A Landau-level droplet of six bosons at L = 38 with Gaussian repulsion: bounds from smaller clusters

Six bosons in the plane are restricted to one Landau level, with orbitals of angular momentum 0, 1, 2, … and total angular momentum L = 38, which leaves 3,009 states. A pair of relative angular momentum m (even) has the energy V_m = (1/2)^m, as for a Gaussian potential in the lowest level. Bound the least interaction energy E.

Bounds are rounded outwards (lower ones down, upper ones up), the certificate's constant down, and the first term of each S(x) up. Gaps come from the printed numbers.

The energy is Σ V_m n_m, where n_m ≥ 0 is the mean number of pairs with that m, so conditions on the n_m bound it from below. The m of the 15 pairs sum to 6/2 times the part of L that isn't in the centre of mass, so Σ m n_m ≤ 6·38/2 = 114, a mean m ≤ 38/5. The optimum, on the convex hull of V_m, is n₆ = 3 and n₈ = 12, with V₆ = 1/64 and V₈ = 1/256, so E ≥ 3·(1/64) + 12·(1/256) → 0.09.

The guiding-centre structure factor at wave number √x is a mean square. Averaged over directions, that says S(x) = 3 exp(x/2) + Σ n_m L_m(x) ≥ 0, with Laguerre's L_m. With the first term rounded up, that optimum has S(0.5) ≈ 3.86 + 3·(−0.504) + 12·(−0.498) ≈ −3.6. Imposing it at 19 points up to x = 5 gives 0.54, at n₄ ≈ 7.99, n₆ ≈ 2.64, n₁₄ ≈ 1.90 and n₁₆ ≈ 2.48 (rounded afterwards). The rounded certificate is V_m ≥ 0.165 − 0.0117 m + 0.117 L_m(0.5) + 0.0373 L_m(0.6) for m = 0, 2, …, 38, so E ≥ 15·0.165 − 0.0117·114 − 0.117·3.86 − 0.0373·4.05 ≥ 0.53. The unrounded certificate, which isn't printed, proves the stronger 0.54.

Clusters give another bound. Let e_k(M) be the least energy of k particles with angular momentum M. Any k of the six have the same energy per pair as the whole, and a mean internal M ≤ 38(k − 1)/5, so the lower convex hull of e_k over all M ≤ 38 bounds that energy. Only M near the mean are listed, but the hull also takes in the others, bounded by diagonalization or by the hull for k − 1.
k = 3, mean M ≤ 76/5: for M = 11 to 20, e₃ ≥ 0.2174, 0.0867, 0.0867, 0.0867, 0.0359, 0.0359, 0.0359, 0.0143, 0.0143, 0.0143. The hull rests on M = 15 and 18, so E ≥ (15/3)·[(14/15)·0.0359 + (1/15)·0.0143] ≥ 0.17.
k = 4, mean M ≤ 114/5: for M = 18 to 27, e₄ ≥ 0.425, 0.425, 0.244, 0.244, 0.2426, 0.2426, 0.1295, 0.1295, 0.1275, 0.1275. The hull rests on M = 20 and 24, so E ≥ (15/6)·[(3/10)·0.244 + (7/10)·0.1295] ≥ 0.40.
k = 5, mean M ≤ 152/5: for M = 26 to 35, e₅ ≥ 0.7389, 0.6972, 0.6043, 0.6043, 0.4804, 0.4804, 0.4261, 0.4261, 0.4164, 0.3001. The hull rests on M = 30 and 35, so E ≥ (15/10)·[(23/25)·0.4804 + (2/25)·0.3001] ≥ 0.69.

From above, the best single configuration, in the orbitals 0¹ 4² 10³ (exponents are occupations), has n₀, n₂, …, n₁₄ ≈ 1.79, 3.17, 2.96, 1.76, 0.90, 1.30, 1.16, 0.93 and, from all its unrounded n_m, E ≤ 2.81. Diagonalization gives 0.01, 3.02, 3.48, 1.89, 1.47, 1.41, 1.15, 0.85 and E ≤ 1.03.
bound | largest matrix | E ≥ | gap/1.03 | time
pairs | 1 | 0.09 | 91% | –
pairs and S(x) | 1 | 0.54 | 48% | 10 ms
k = 3 | 44 | 0.17 | 83% | 10 ms
k = 4 | 321 | 0.40 | 61% | 0.1 s
k = 5 | 1469 | 0.69 | 33% | 3 s

For L = 35 to 40, the best of these methods, rerun at each L (reaching k = 5, 5, 5, 5, 4 and 4, with clusters capped at 1,600 states), put E in [0.87, 1.09], [0.81, 1.07], [0.75, 1.07], [0.69, 1.03], [0.50, 0.93], [0.47, 0.81].